Covering a molecule with small reduced density matrices: 7 electrons in 6 orbitals of the radical C[CH]N=C=O

The radical C₃H₄NO (SMILES C[CH]N=C=O, with its heavy atoms numbered from the left). Bond lengths in Å: C4–O 1.17; C1–H6, C1–H7 1.09. We keep 7 electrons in 6 delocalized ROHF/6-31G orbitals of the doublet, named by their main parts, and freeze the other 30. Filled in the mean field: 1 = σ(C1–H6) + σ(C1–H7), 2 = σ(C1–H6) − σ(C1–H7) + π(C4–O), 3 = σ(C1–H6) − σ(C1–H7) − π(C4–O). Half filled: 4 = p(C2). Empty: 5 = σ*(C1–H6) + σ*(C1–H7), 6 = σ*(C1–H6) − σ*(C1–H7).

H = Σ h_pq E_pq + ½ Σ (pq|rs)(E_pq E_rs − δ_qr E_ps), where E_pq = a_p†a_q + b_p†b_q, and a and b annihilate up and down electrons. Our bounds are for this finite model, defined by these rounded integrals, with h_pq = h_qp, (pq|rs) = (qp|rs) = (rs|pq) and all others zero. Repulsion integrals under 12 were replaced by their mean field. All energies are in millihartree.
h11 = −2803, h22 = −2295, h33 = −2182, h44 = −1721, h55 = −1826, h66 = −1781, h14 = 3, h15 = −252, h23 = −274, h24 = 3, h26 = −118, h34 = −51, h36 = −66, h46 = 23
(11|11) = 599, (11|22) = 362, (11|33) = 290, (11|44) = 251, (11|55) = 558, (11|66) = 513, (22|22) = 353, (22|33) = 351, (22|44) = 238, (22|55) = 348, (22|66) = 359, (33|33) = 382, (33|44) = 223, (33|55) = 281, (33|66) = 288, (44|44) = 470, (44|55) = 245, (44|66) = 263, (55|55) = 552, (55|66) = 508, (66|66) = 547
(12|12) = 78, (13|13) = 55, (15|15) = 116, (16|16) = 53, (23|23) = 221, (24|24) = 15, (25|25) = 39, (26|26) = 69, (34|34) = 14, (35|35) = 28, (36|36) = 48, (56|56) = 105
(11|14) = −25, (11|15) = 89, (11|23) = 193, (11|26) = 14, (11|34) = 26, (11|46) = −12, (22|15) = 25, (22|24) = 19, (22|26) = 19, (22|36) = 15, (33|15) = 17, (33|23) = −75, (33|24) = 28, (33|26) = 13, (33|34) = −25, (44|14) = 22, (44|15) = 22, (44|23) = 29, (44|24) = −37, (44|26) = 25, (44|36) = 24, (44|45) = −19, (44|46) = 18, (55|14) = −23, (55|15) = 72, (55|23) = 182, (55|34) = 25, (55|46) = −13, (66|14) = −17, (66|15) = 44, (66|23) = 190, (66|26) = 42, (66|34) = 24, (66|36) = 34
(12|13) = 65, (12|16) = −32, (12|25) = −34, (12|35) = −29, (12|56) = 81, (13|16) = −27, (13|25) = −29, (13|35) = −24, (13|56) = 69, (14|56) = 12, (15|23) = 20, (15|26) = 62, (15|36) = 52, (16|25) = 42, (16|35) = 35, (16|56) = −50, (23|24) = −19, (23|26) = 14, (23|34) = 41, (23|36) = 12, (25|35) = 33, (25|56) = −49, (26|36) = 58, (35|56) = −41

We want to raise a lower bound on the energy E of the lowest doublet by treating small clusters of orbitals exactly. Which clusters should they be, and how much does it matter that they agree where they overlap? The variational 2-RDM (two-electron reduced density matrix) lower bound, or bootstrap, is a semidefinite program. Its unknowns are the one- and two-body moments (expectation values), and it minimizes ⟨H⟩ under conditions that the true state meets. The moments that it finds, the minimizer, need not be those of any state. They can be taken real, and averaged over spin rotations. For an open shell, averaging over rotations makes the program smaller but the bound weaker. We start with the sum rules ⟨N⟩ = 7, ⟨E_pq N⟩ = 7⟨E_pq⟩ and ⟨S²⟩ = ¾, and with ⟨O†O⟩ ≥ 0 for every O that removes two electrons (the P condition), adds two (Q) or moves one (G). At each step we try several further conditions, and keep the cheapest that gains at least two thirds as much as the best.

For orbital 1, say, α1 = a1†a1, β1 = b1†b1, α1′ = 1 − α1, n1 = E11, m1 = 2 − n1, S1 is its spin, and z1, s1 and d1 project on zero, single and double occupation. A configuration lists the number of electrons in each orbital. The upper bound comes from a trial state, here the lowest doublet eigenvector, at −10279.255. Its main configurations, with their weights rounded down, are 222100 98.2%, 112111 0.39%, 022120 0.35%, 121111 0.28%, 211102 0.24%, 202102 0.17%. Numbers are computed in floating point unless they are called proved. Proved bounds are rounded outwards. Unproved energies and gains can be off by 1 in their last digit, as we round them so that they add up. Working uses the printed numbers, an expectation value given without working uses the unrounded moments, and a 0 may be a small number rounded.

Step 1. P, Q and G give −10280.797, which leaves a gap of 1.542. We show a few of the moments, rounded, in units of 10⁻⁵. We mostly pick ones that differ a lot from the trial state's, or that a test below depends on.
moment | meaning | trial state | minimizer
d5 | orbital 5 doubly occupied | 530 | 635
n5 | electrons in orbital 5 | 1743 | 1744
z1 | orbital 1 empty | 425 | 540
S1·S4 | spin correlation of orbital 1 and p(C2) | −5 | −664
S2·S4 | spin correlation of orbital 2 and p(C2) | 3 | 212
E51² | a pair from orbital 1 to orbital 5 | −11920 | −13288
E62E63 | electrons from orbital 2 to orbital 6 and from orbital 3 to orbital 6 | −6955 | −7519
Against the trial state, the minimizer changes the terms of H that move no electrons by +2.40. Among the others, it saves most on moving a pair from orbital 1 to orbital 5 (−1.59), then two electrons from orbitals 2 and 3 to orbital 6 (−0.65), then an electron from orbital 2 to orbital 3 (−0.62).

Erdahl's T1 condition is ⟨O†O + OO†⟩ ≥ 0 for any sum O of products of three annihilators. The three-body terms cancel. T2 is like T1, but for products of a creator followed by two annihilators. The negative eigenvalues of the whole T1 matrix, over spin orbitals, add up to −4464 in those units, with most weight on products of the orbitals 145 (18%), 146 (11%), 246 (11%) and 346 (7%). Those of T2 add up to −16142, led by 1†14 (6%), 4†15 (5%), 6†15 (4%) and 5†56 (3%).

To find the numbered tests, we scan thousands of simple inequalities at the minimizer, and pick a few that it breaks, favouring short ones with a large estimated gain.

(1) X = α5 + α6 − β5 takes integer values, so X(X − 1) ≥ 0.
⟨½X(X − 1)⟩ = ⟨β5 − α5β5 + α5α6 − β5α6⟩ = 872 − 635 + 106 − 390 = −47, which is impossible. The trial state gives 12.9.

(2) The spin of orbital 1 can't pair fully with orbital 2 and p(C2) at once. They have spin j ≤ 1, and its product with a spin ½ is at least −(j + 1)/2. So S1·(S2 + S4) ≥ −s1.
⟨s1 + S1·S2 + S1·S4⟩ = 644 + (−252) + (−664) = −272, which is impossible. The trial state gives 390.

We can ask that a few orbitals have a positive reduced density matrix, with only the electron numbers and spins that the other orbitals can complete. Its higher moments are new unknowns, shared with any other condition on those orbitals.
A condition's cost is its number of Lagrange multipliers: one for an equation or inequality, and r(r + 1)/2 for each spin block with r rows, which makes 2034 for P, Q and G. Its least eigenvalue is that of its matrix at the current minimizer, in the moments' units, with a row for each distinct product of operators. Its gain is the rise in the bound when we add it and solve again. A density matrix has a row for each allowed state. Higher moments are chosen to make the least eigenvalue as large as possible, even where kept conditions share them.
We rank the small sets of orbitals by an estimate of their gain, and try the leading ones and a few others. Once we have kept two sets of four orbitals, we rank only sets of three, and try a set of four only if a test points to it or it was a runner-up in the last step.
condition | cost | least eigenvalue | gain
density matrix of {5,6} | 15 | −12 | 0.044
density matrix of {1,2,4} | 104 | −18 | 0.076
density matrix of {1,3,4} | 104 | −13 | 0.050
density matrix of {1,5,6} | 104 | −11 | 0.394
density matrix of {2,3,4} | 104 | −33 | 0.097
density matrix of {2,5,6} | 104 | −3.3 | 0.088
density matrix of {1,2,3,4} | 846 | −14 | 0.230
density matrix of {1,2,5,6} | 846 | −3.8 | 0.802
We keep the density matrix of {1,2,5,6}, and the gap falls to 0.740.

T2′ extends T2 by letting each of its two squares add its own single annihilators, on any of the same orbitals, to O. Braces limit O to some orbitals. Doublet or quartet limits O to that spin. An independent density matrix keeps its higher moments to itself, which matters only if it has two or more orbitals in common with another. Three-positivity is ⟨O†O⟩ ≥ 0 for every O with terms of degree one and three, with the three-body moments as new unknowns.
How much of that density matrix was needed? Each of these follows from it, and is tried in its place.
condition | cost | least eigenvalue | gain | part of its gain
T1 on {1,2,5,6} | 220 | −37 | 0.030 | 4%
quartet T2 on {1,2,5,6} | 300 | −86 | 0.344 | 43%
density matrices of {1,2,5}, {1,2,6}, {1,5,6} and {2,5,6} | 416 | −11 | 0.469 | 58%
independent density matrices of {1,2,5}, {1,2,6}, {1,5,6} and {2,5,6} | 416 | – | 0.462 | 58%
T2′ on {1,2,5,6} | 2928 | −191 | 0.594 | 74%
T1 on {1,2,5,6} plus T2′ on {1,2,5,6} | 3148 | – | 0.594 | 74%
three-positivity on {1,2,5,6} | 5732 | −116 | 0.777 | 97%

Step 2.
moment | meaning | trial state | minimizer
d6 | orbital 6 doubly occupied | 571 | 639
S1·S4 | spin correlation of orbital 1 and p(C2) | −5 | −396
S2·S4 | spin correlation of orbital 2 and p(C2) | 3 | 208
E51² | a pair from orbital 1 to orbital 5 | −11920 | −12417
E64n5 | an electron from p(C2) to orbital 6, times electrons in orbital 5 | 2 | 426

(3) This tests the amplitude for moving an electron from p(C2) to orbital 6 with the T1 operators u = a1a5a6 and v = a1a4a5, writing (u,v) for ⟨u†v + vu†⟩.
(u,u) = ⟨α1α5α6 + α1′α5′α6′⟩ = ⟨α1′ − α1′α5 − α1′α6 + α5α6⟩ = 808 − 622 − 251 + 86 = 21
(v,v) = ⟨α1α4α5 + α1′α4′α5′⟩ = ⟨α1′ − α1′α4 − α1′α5 + α4α5⟩ = 808 − 549 − 622 + 478 = 115
(u,v) = ⟨a6†a4α1′ − a6†a4α5⟩ = 24 − 127 = −103
For O = 2u + v, (O,O) = 4(21) + 115 + 4(−103) = −213, which is impossible. The trial state gives 241.

(4) This tests the amplitude for moving an electron from p(C2) to orbital 6 with the T2 operators u = b6†a5a6, v = b1†a1a5 and w = b6†a4a5.
(u,u) = ⟨α5α6β6′ + α5′α6′β6⟩ = ⟨β6 + α5α6 − α5β6 − α6β6⟩ = 946 + 86 − 379 − 639 = 14
(v,v) = ⟨α1β1′α5 + α1′β1α5′⟩ = ⟨α1′ − α1′β1′ − α1′α5 + β1′α5⟩ = 808 − 480 − 622 + 553 = 259
(w,w) = ⟨α4α5β6′ + α4′α5′β6⟩ = ⟨β6 + α4α5 − α4β6 − α5β6⟩ = 946 + 478 − 483 − 379 = 562
(u,v) = ⟨a1†b6†b1a6⟩ = −55
(u,w) = ⟨−a6†a4α5 + a6†a4β6⟩ = −127 + (−13) = −140
(v,w) = ⟨−a1†b6†b1a4⟩ = −20
For O = 6u + v + w, (O,O) = 36(14) + 259 + 562 + 12(−55) + 12(−140) + 2(−20) = −1055, which is impossible. The trial state gives 526.

condition | cost | least eigenvalue | gain if independent | gain
density matrix of {1,2,4} | 104 | −18 | 0.091 | 0.105
density matrix of {1,3,5} | 104 | 1.1 | 0.000 | 0.000
density matrix of {2,3,4} | 104 | −28 | – | 0.092
density matrix of {4,5,6} | 104 | −41 | 0.064 | 0.095
density matrix of {1,2,3,4} | 846 | −14 | 0.256 | 0.267
density matrix of {1,2,4,5} | 846 | −5.5 | 0.146 | 0.242
density matrix of {1,4,5,6} | 846 | −12 | 0.218 | 0.232
We keep the density matrix of {1,2,3,4}, and the gap falls to 0.473.

Step 3. The unit is now 10⁻⁴.
moment | meaning | trial state | minimizer
m1n5 | holes in orbital 1 times electrons in orbital 5 | 213 | 229
S4·S5 | spin correlation of p(C2) and orbital 5 | 0 | 9
S4·S6 | spin correlation of p(C2) and orbital 6 | 0 | −6
E51² | a pair from orbital 1 to orbital 5 | −1192 | −1233
E64n5 | an electron from p(C2) to orbital 6, times electrons in orbital 5 | 0 | 48

The negative eigenvalues of T1 add up to −259, led by 145 (20%), 156 (12%), 146 (9%) and 246 (9%). Those of T2 add up to −873, led by 5†45 (6%), 6†45 (6%), 6†46 (5%) and 4†15 (5%).

(5) This tests the amplitude for moving an electron from p(C2) to orbital 6 with the T1 operators u = b1a5a6, v = a1b5a6 and w = b1a4a5.
(u,u) = ⟨β1α5α6 + β1′α5′α6′⟩ = ⟨β1′ − β1′α5 − β1′α6 + α5α6⟩ = 80 − 54 − 30 + 6 = 2
(v,v) = ⟨α1β5α6 + α1′β5′α6′⟩ = ⟨α1′ − α1′β5 − α1′α6 + β5α6⟩ = 80 − 54 − 24 + 36 = 38
(w,w) = ⟨β1α4α5 + β1′α4′α5′⟩ = ⟨β1′ − β1′α4 − β1′α5 + α4α5⟩ = 80 − 39 − 54 + 47 = 34
(u,v) = ⟨−a1†b5†b1a5⟩ = −7
(u,w) = ⟨a6†a4β1′ − a6†a4α5⟩ = −2 − 15 = −17
(v,w) = 0
For O = 3u + v + w, (O,O) = 9(2) + 38 + 34 + 6(−7) + 6(−17) + 2(0) = −54, which is impossible. The trial state gives 40.

condition | cost | least eigenvalue | gain if independent | gain
density matrix of {1,3,6} | 104 | 0.02 | 0.000 | 0.034
density matrix of {1,4,5} | 104 | −0.76 | 0.013 | 0.030
density matrix of {3,4,5} | 104 | −0.78 | 0.014 | 0.014
density matrix of {4,5,6} | 104 | −4.2 | 0.096 | 0.126
density matrix of {1,2,4,5} | 846 | −0.25 | 0.028 | 0.102
density matrix of {1,4,5,6} | 846 | −1.3 | 0.223 | 0.233
The last addition has raised the gain of the density matrix of {4,5,6} from 0.095 to 0.126. We keep the density matrix of {1,4,5,6}, and the gap falls to 0.240.

Step 4. The unit is now 10⁻⁵.
moment | meaning | trial state | minimizer
s4 | p(C2) singly occupied | 99986 | 99961
S1·S4 | spin correlation of orbital 1 and p(C2) | −5 | −33
S2·S4 | spin correlation of orbital 2 and p(C2) | 3 | 24
E32 | an electron from orbital 2 to orbital 3 | −1001 | −1002
E51² | a pair from orbital 1 to orbital 5 | −11920 | −12149
Against the trial state, the minimizer changes the terms of H that move no electrons by +0.597. Among the others, it saves most on moving a pair from orbital 1 to orbital 5 (−0.265), then an electron from orbital 2 to orbital 3 (−0.139), then two electrons from orbitals 2 and 3 to orbital 6 (−0.134).

condition | cost | least eigenvalue | gain if independent | gain
density matrix of {1,3,5} | 104 | 0.50 | 0.000 | 0.009
density matrix of {2,4,5} | 104 | −0.35 | 0.001 | 0.001
density matrix of {2,4,6} | 104 | −0.46 | 0.001 | 0.002
density matrix of {3,4,5} | 104 | −0.37 | 0.001 | 0.001
density matrix of {1,2,4,5} | 846 | −0.29 | 0.002 | 0.023
The last addition has cut the gain of the density matrix of {3,4,5} from 0.014 to 0.001. We keep the density matrix of {1,2,4,5}, and the gap falls to 0.217.

Step 5.
moment | meaning | trial state | minimizer
s4 | p(C2) singly occupied | 99986 | 99965
S1·S4 | spin correlation of orbital 1 and p(C2) | −5 | −32
S2·S4 | spin correlation of orbital 2 and p(C2) | 3 | 25
E32 | an electron from orbital 2 to orbital 3 | −1001 | −1003
E51² | a pair from orbital 1 to orbital 5 | −11920 | −12141

The negative eigenvalues of T1 add up to −499, led by 126 (9%), 356 (9%), 156 (7%) and 145 (7%). Those of T2 add up to −2181, led by 1†35 (4%), 5†16 (4%), 6†56 (3%) and 6†26 (3%).

condition | cost | least eigenvalue | gain if independent | gain
density matrix of {1,3,5} | 104 | 0.51 | 0.000 | 0.006
density matrix of {1,3,6} | 104 | 0.18 | 0.000 | 0.015
density matrix of {2,3,5} | 104 | 0.02 | 0.000 | 0.002
density matrix of {2,4,6} | 104 | 0.20 | 0.000 | 0.001
density matrix of {3,4,6} | 104 | 0.34 | 0.000 | 0.000
We keep the density matrix of {1,3,6}, and the gap falls to 0.202.

These five additions cost 3488. Leaving out each addition in turn would lose 0.293, 0.144, 0.148, 0.021 and 0.015. For comparison, P, Q and G would leave 0.646 with the density matrices of all triples at a cost of 2080, or 0.124 with all of T1 at a cost of 2695, or 0.011 with all of T2′ at a cost of 30201.

For the member of the multiplet with Sz = S, which S₊ annihilates, instead of the average over rotations, P, Q and G alone would cost 5772 and leave an energy gap of 1.059.

For the conditions that we kept, the Lagrange multipliers write H as a constant plus terms with nonnegative expectation values (a sum-of-squares certificate, too long to print). Rounding them and the trial state, checking in exact arithmetic and rounding the result outwards proves −10279.458 ≤ E ≤ −10279.254.
Evaluating the certificate in the trial state shows where the remaining gap is, rounded so as to add up: 0.018 in P, 0.023 in Q, 0.095 in G, 0.009 in the density matrix of {1,2,5,6}, 0.029 in the density matrix of {1,2,3,4}, 0.014 in the density matrix of {1,4,5,6}, 0.010 in the density matrix of {1,2,4,5} and 0.004 in the density matrix of {1,3,6}.